Density-matrix conditions for a wheel with 8 spokes in the attractive Hubbard model

The nine sites have one orbital each, and the 16 bonds are 1–2–…–9, 1–8, 1–9, 2–9, 3–9, 4–9, 5–9, 6–9 and 7–9. The Hamiltonian is H = −t Σ hᵢⱼ + Σ εᵢnᵢ + U Σ nᵢ↑nᵢ↓, where hᵢⱼ = Σσ (c†ᵢσ cⱼσ + h.c.) hops along a bond. Here t = −1 and U = −4, so energies are in units of |t|. The site energy εᵢ is 2 on site 9, and 0 elsewhere.

We bound E₀, the lowest energy of this finite lattice model with 10 electrons and any spin, by minimizing ⟨H⟩ under conditions that every two-electron density matrix obeys. The dual solutions are verified in interval arithmetic.

Bounds are rounded outwards (lower ones down, upper ones up). Gaps, gains and their percentages come from the printed numbers.

The one-electron levels are −2, −1.414 (twice), −0.828, 0 (twice), 1.414 (twice) and 4.828, so 10 free electrons leave an open shell, with two in the two orbitals at 0. The best determinant found gives E₀ ≤ −24.043 and a Lanczos vector of spin 0 over 15,876 determinants gives E₀ ≤ −25.325, a correlation energy of 1.282.

Averaged over spin rotations and the 16 permutations of the sites that preserve H, the one- and two-electron density matrices have 153 distinct entries, which fix ⟨H⟩ and are tied by ⟨Σnᵢ⟩ = 10 and ⟨c†c(Σnᵢ − 10)⟩ = 0. Condition D asks for ⟨A†A⟩ ≥ 0 for every combination A of products cc, which gives blocks of 45 singlet and 36 triplet pairs. Alone, it lets all 45 electron pairs take the ground state of two electrons with the one-body terms divided by 9. That energy is at least −4.0296 for a singlet and −0.3794 for a triplet, so E₀ ≥ 45×(−4.0296) = −181.3320.

Q does the same for c†c†, and G for c†c less a constant, with 81 charge and 81 spin operators. T1 and T2 ask for ⟨A†A + AA†⟩ ≥ 0 with A made of ccc or of c†cc, in which three-electron terms cancel; T2 has 729 spin-½ and 324 spin-3/2 operators. Symmetry splits the blocks further.

conditions | largest block | seconds | E₀ ≥ | gap/correlation energy
DQ | 15 | 0.1 | −115.026 | 6997%
DG | 21 | 0.2 | −25.910 | 46%
DQG | 21 | 0.2 | −25.840 | 40%
DQG + T1 | 60 | 0.7 | −25.703 | 29%
DQG + T2 terms within a bond | 27 | 0.3 | −25.822 | 39%
DQG + T2 terms on any two sites | 57 | 0.5 | −25.740 | 32%
DQG + T1 + T2 | 183 | 9.4 | −25.482 | 12%

The optima found violate the missing conditions by these lowest eigenvalues, for A with a unit vector of coefficients over distinct products of spin orbitals.

optimum | Q (singlet, triplet) | G (charge, spin) | T1 (spin ½, 3/2) | T2 (spin ½, 3/2)
D | −0.51, −0.49 | −6.0, −6.2 | −1.2, −1.2 | −6.2, −6.2
DQ | imposed | −2.9, −3.1 | −0.47, −0.47 | −3.1, −3.2
DG | −0.12, −0.039 | imposed | −0.12, −0.046 | −0.14, −0.085
DQG | imposed | imposed | −0.051, −0.019 | −0.081, −0.045
DQG + T1 | imposed | imposed | imposed | −0.033, −0.022

A most violated T2 operator at the DQG optimum has 0%, 61% and 39% of its weight on one, two and three sites. Of the 0.358 that T1 and T2 gain together, T1 alone brings 38% and T2 within bonds 5%. Taking one block out of DQG lowers its unrounded bound by 89.024 for G's spin block, 0.070 for G's charge block, 0.040 for D's singlets, 0.032 for Q's singlets and 0.003 for Q's triplets, and by under 0.001 for D's triplets. Some of the uncertified optimal moments compare with the symmetry-averaged trial state's as follows.

moment | DQ | DQG | all five | trial state
⟨n₁⟩ | 1.123 | 1.151 | 1.163 | 1.166
⟨n₉⟩ | 1.014 | 0.791 | 0.700 | 0.675
⟨n₁↑n₁↓⟩ | 3.183 | 0.488 | 0.486 | 0.485
⟨n₉↑n₉↓⟩ | 3.457 | 0.257 | 0.207 | 0.191
⟨h₁₂⟩ | −0.105 | −0.766 | −0.772 | −0.767
⟨h₁₉⟩ | −0.066 | −0.581 | −0.541 | −0.531
⟨S₁·S₂⟩ | −0.004 | −0.037 | −0.042 | −0.044
⟨S₁·S₉⟩ | −0.002 | −0.026 | −0.026 | −0.027
natural occupation 4 | 1.143 | 1.726 | 1.601 | 1.570
natural occupation 5 | 1.054 | 1.117 | 1.149 | 1.159
natural occupation 6 | 1.054 | 1.117 | 1.149 | 1.159
natural occupation 7 | 1.054 | 0.247 | 0.278 | 0.292

As U varies, the first three rungs give these lower bounds.

U | best determinant | trial spin | E₀ ≤ | DQ | DG | DQG | last gap/correlation energy
−4 | −24.043 | 0 | −25.325 | −115.026 | −25.910 | −25.840 | 40%
1 | −8.688 | 0 | −8.799 | −9.190 | −8.904 | −8.874 | 68%
2 | −6.158 | 0 | −6.544 | −7.551 | −6.868 | −6.783 | 62%
4 | −1.697 | 0 | −2.652 | −4.808 | −3.584 | −3.312 | 69%
8 | 4.947 | 0 | 3.513 | −0.110 | 1.187 | 2.145 | 95%
16 | 14.937 | 0 | 13.197 | 8.415 | 7.859 | 11.144 | 118%